Weighted clusters for the mixed-spin (1/2, 1) Heisenberg model on a bond-depleted triangular lattice, J = (0.5, 1, 1)

Spins 1/2 (A and B sites) and 1 (C sites) sit on an infinite triangular lattice with 1/3 of its bonds removed. Its 2D cell has four sites (A, B1, B2, C), and B2(1,0) is B2 shifted by (1,0) cells. Each cell's eight bonds form three symmetry classes:
class 1, J₁ = 0.5: B1–B2, B1–B2(1,0) (making chains)
class 2, J₂ = 1: A–C, A–C(−1,0) (making chains)
class 3, J₃ = 1: A–B1, A–B1(−1,1), A–B2, A–B2(0,1) (making a connected net)
H = Σ J Sᵢ·Sⱼ counts each bond once, with ħ = 1. Bound the ground-state energy per site, e.

Bounds are rounded outwards (lower ones down, upper ones up), and a tiny safety margin can shift even round values. Gaps and percentages come from the printed numbers.

Let c₁, c₂, c₃ be the means of ⟨S·S⟩ over each class. Then e = 0.25 c₁ + 0.5 c₂ + c₃. Adding angular momenta shows 2c₂ + 2c₃ ≥ −2 on a four-arm star (A, B1, B2, C, C(−1,0)) and c₁ + 2c₃ ≥ −3/4 on a triangle (A, B1, B2). Multiplying by 0.25 and 0.25 and summing gives e ≥ −0.6875.

Any state bounds e from above. These repeat a unit along the given cell vectors, perhaps with commuting or disjoint gates on top, so that interval arithmetic can evaluate them on the infinite lattice.
optimized unit | repeated by | e ≤
four unentangled spins | (1,0) (0,1) | −0.4375 + 10⁻⁶
four spins with 8 commuting gates exp(−iθSᶻSᶻ), one a bond, in local axes | (1,0) (0,1) | −0.5503
two 12-site clusters | (2,0) (1,−3) | −0.5201
one 12-site cluster joined by three 4-site gates | (1,2) (1,−1) | −0.5544

For Anderson's cluster bound, spread one cell's total couplings, 1 for c₁, 2 for c₂ and 4 for c₃, over the matching terms in a cluster, to make an operator W. Averaged over its symmetry copies, ⟨W⟩ = 4e in the ground state, so e ≥ λ/4 for its lowest eigenvalue λ. The weights can be tuned, and other terms added with weights that cancel over equivalent places, since neither changes that average. These are six of 50 clusters tried with tuned weights, each the best trade-off of bound and simplicity in its size range, except V, picked as a weaker contrast:
I, a triangle with two of its eight neighbours: A, B1, B2, C, C(−1,0)
II, A with its six neighbours: A, C, C(−1,0), B1, B2, B2(0,1), B1(−1,1)
III, A with its six neighbours and two further sites: A, C, C(−1,0), A(1,0), A(−1,0), B1, B2, B2(0,1), B1(−1,1)
IV, A with its six neighbours and four further sites: A, C, C(−1,0), A(1,0), A(−1,0), C(1,0), C(−2,0), B1, B2, B2(0,1), B1(−1,1)
V, C with its two neighbours and ten further sites: C, A, A(1,0), B1, B1(0,1), B2(1,0), B2(0,1), A(0,1), A(1,−1), B2, B1(1,0), B1(−1,1), B2(1,1)
VI, a class-2 bond with its six neighbours and six further sites: A, C, A(1,0), C(−1,0), B1, B2(0,1), B2, B1(−1,1), B1(0,1), B2(1,0), B1(1,0), B2(1,1), A(0,−1), A(−1,1)

The table has certified lower bounds on e, with the number of free weights in brackets. The gap is from a row's best bound to the best trial state's energy, relative to that energy's magnitude, 0.5544.
cluster | sites | bonds by class | equal weights | tuned weights | added pair terms | added four-site terms | gap | seconds
I | 5 | 1+2+2 | −0.6289 | none free | none free | none free | 13% | <0.1
II | 7 | 2+2+4 | −0.5626 | none free | none free | none free | 1.5% | <0.1
III | 9 | 2+4+4 | −0.6443 | −0.5626 (1) | none free | none free | 1.5% | 0.1
IV | 11 | 2+6+4 | −0.6218 | −0.5624 (2) | −0.5596 (5) | −0.5596 (11) | 0.94% | 2
V | 13 | 6+2+12 | −0.7298 | −0.6430 (3) | −0.6415 (5) | not run | 16% | 1
VI | 14 | 6+3+10 | −0.6966 | −0.5621 (8) | −0.5594 (22) | not run | 0.90% | 38
On VI, tuned weights close 95% of the gap from −0.6966 and added pair terms 1.9%. The 11 sites of IV beat the 13 of V by 0.0819.

Number the sites of II from 1 to 7. Equal weights put 0.5 for c₁ on 4–5, 6–7; 1 for c₂ on 1–2, 1–3; 1 for c₃ on 1–4, 1–5, 1–6, 1–7. For total Sᶻ = 3/2, 5/2, 7/2, 9/2, W's lowest levels are −2.2500, −2.2500, −2.2500, 2.2500, and no other sector goes below the least of them. Interval Cholesky factorization proves W ≥ −2.2501, so e ≥ −0.5626.

The best lower bound is the table's entry for VI with added pair terms, whose certificate isn't printed. So −0.5594 ≤ e ≤ −0.5544, which is 0.1169 to 0.1219 below the unentangled state's −0.4375. Diagonalizing 16 sites with periods (2,−2) (1,1) gives an uncertified −0.5575.
uncertified mean | optimum of cluster VI | best trial state | difference × coefficient in e
c₁ | 0.2355 | 0.2371 | 0.0004
c₂ | −0.6154 | −0.6118 | 0.0018
c₃ | −0.3106 | −0.3078 | 0.0028
The last column adds up to 0.0050, which is cluster VI's gap.

Retuning cluster IV, without added terms, at other values of J₃ gives these bounds, beside its uncertified means:
J₃ | e ≥ | c₁ | c₂ | c₃
0.25 | −0.5542 | −0.75 | −0.73 | 0.00
0.5 | −0.5542 | −0.75 | −0.73 | 0.00
0.75 | −0.5542 | −0.75 | −0.73 | 0.00
1.25 | −0.6426 | 0.25 | −0.59 | −0.33
1.5 | −0.7258 | 0.25 | −0.56 | −0.34
2 | −0.8981 | 0.25 | −0.52 | −0.35
Used as a trial state at another J₃, the original ground state has energy e + (c₃)(J₃ − 1), which can't be below that row's bound. Since e ≤ −0.5544, J₃ = 1.5 gives c₃ ≥ (−0.7258 + 0.5544)/0.5 ≥ −0.343 and J₃ = 0.75 gives c₃ ≤ (−0.5542 + 0.5544)/(−0.25) ≤ 0.000.